How much charge puts SN²²⁺'s 1sσ level at −200?

An electron in ℝ³ has H = −½Δ − λ(16/r_A + 7/r_B) in atomic units, with A and B fixed 0.1 apart. 1sσ is the lowest level with axial angular momentum 0. We enclose the coupling λ at which its energy is −200.

Bounds are rounded outwards (lower ones down, upper ones up), and the denominator ⟨P·WP⟩ is rounded down. Gaps come from the printed bounds.

Put ξ = (r_A+r_B)/0.1, η = (r_B−r_A)/0.1 and ψ = e^(−ξ)P(ξ,η). Times 2r_Ar_B, the equation becomes LP = λWP, with W = 2.3ξ + 0.9η ≥ 1.4 and
LP = −(ξ²−1)(P_ξξ − 2P_ξ) − 2ξ(P_ξ − P) − (1−η²)(P_ηη − P) + 2ηP_η.
L is symmetric for the weight e^(−2ξ), under which ξ and η are independent, with ⟨ξ⟩ = 3/2, ⟨ξ²⟩ = 5/2, ⟨ξ³⟩ = 19/4, ⟨ξ⁴⟩ = 21/2, ⟨η²⟩ = 1/3, ⟨η⁴⟩ = 1/5, ⟨η⁶⟩ = 1/7 and ⟨η⁸⟩ = 1/9.

λ is the lowest eigenvalue of this problem, and Temple's bound needs a floor ρ under the second. The values of 1/λ are the eigenvalues of the attraction relative to −½Δ + 200. For one charge Z they are (1/20)Z times 1 (once), 1/2, 1/3, …, from hydrogen's levels at m = 0. By Weyl's inequality, the sum's second is at most A's second plus B's first. So 1/λ₂ ≤ (4/5)(1/2) + (7/20)(1), and ρ = 4/3 will do. Adding the two top ones already gives λ ≥ 20/23.

L acts as
L(1) = 1 + 2ξ − η²,
L(η) = 3η + 2ξη − η³,
L(η²) = −2 + 7η² + 2ξη² − η⁴,
L(ξ) = −2 − ξ + 4ξ² − ξη²,
so P = 12 + ξ + 6η + 3η² has LP = 4 + 23ξ + 18η + 4ξ² + 12ξη + 9η² + 5ξη² − 6η³ − 3η⁴ and WP = 27.6ξ + 10.8η + 2.3ξ² + 14.7ξη + 5.4η² + 6.9ξη² + 2.7η³.
Then ⟨P·LP⟩/⟨P·WP⟩ ≈ 852.981/842.715, the mean, is between 1.0121 and 1.0122, so λ ≤ 1.0122. The residual f = LP − 1.01WP is
4 − 4.876ξ + 7.092η + 1.677ξ² − 2.847ξη + 3.546η² − 1.969ξη² − 8.727η³ − 3η⁴.
Averaged over η, f² is about 24.020 − 54.562ξ + 49.021ξ² − 18.555ξ³ + 2.8123ξ⁴, and its exact coefficients give ⟨f²⟩ ≤ 6.13. The variance is at most ⟨f²/W⟩/⟨P·WP⟩, and W ≥ 1.4 puts that under 6.13/(1.4×842.715) ≤ 0.00520. Temple's bound, mean − variance/(ρ − mean), is λ ≥ 1.0121 − 0.00520/(4/3 − 1.0122) ≥ 0.995.

Goerisch's device recovers what W ≥ 1.4 wastes: for any polynomial w, ⟨f²/W⟩ ≤ 2⟨fw⟩ − ⟨Ww²⟩ + ⟨(f−Ww)²⟩/1.4. From 4.38 at w = 0, the best w of degrees (0,1) in ξ and η gives 2.77 (λ ≥ 1.0018), (1,2) gives 2.20 (λ ≥ 1.0039), (1,4) gives 1.60 (λ ≥ 1.0061), (2,6) gives 1.45 (λ ≥ 1.0067) and (4,8) gives 1.41 (λ ≥ 1.0068).

At w = 0, dropping any term but the 12 from 12 + ξ + 6η + 3η² leaves [0.80, 1.06] without 6η, [0.91, 1.02] without 3η² and [0.989, 1.013] without ξ.

Lehmann's method maximizes Temple's bound over all P of given degrees in ξ and η, still with ρ = 4/3. The small w has the same degrees as P, and the large w, which the gap refers to, one more in ξ and two more in η. Each row raises whichever degree turns out to help more.
degrees | λ ≥ (small w) | λ ≥ (large w) | λ ≤ | gap/λ | time
(0,0) | 0.749 | 0.916 | 1.063 | 15% | 1 ms
(0,1) | 0.912 | 0.968 | 1.020 | 5.1% | 2 ms
(0,2) | 0.9922 | 1.0029 | 1.0119 | 0.89% | 3 ms
(1,2) | 1.0045 | 1.0075 | 1.0106 | 0.31% | 7 ms
(1,3) | 1.00910 | 1.00976 | 1.01033 | 0.056% | 10 ms
(2,3) | 1.00991 | 1.01010 | 1.01029 | 0.019% | 30 ms
(2,4) | 1.010151 | 1.010220 | 1.010281 | 0.0060% | 40 ms
(3,4) | 1.010252 | 1.010265 | 1.010278 | 0.0013% | 70 ms
(4,4) | 1.0102692 | 1.0102734 | 1.0102774 | 0.00040% | 0.1 s

By scaling, charges 16 and 7 at the distance 0.1λ have the energy (−200)/λ². By the virial theorem, distance times energy falls as they part, so SN²²⁺ at 0.1 has 1sσ above (−200)/1.010273 ≥ −198.0.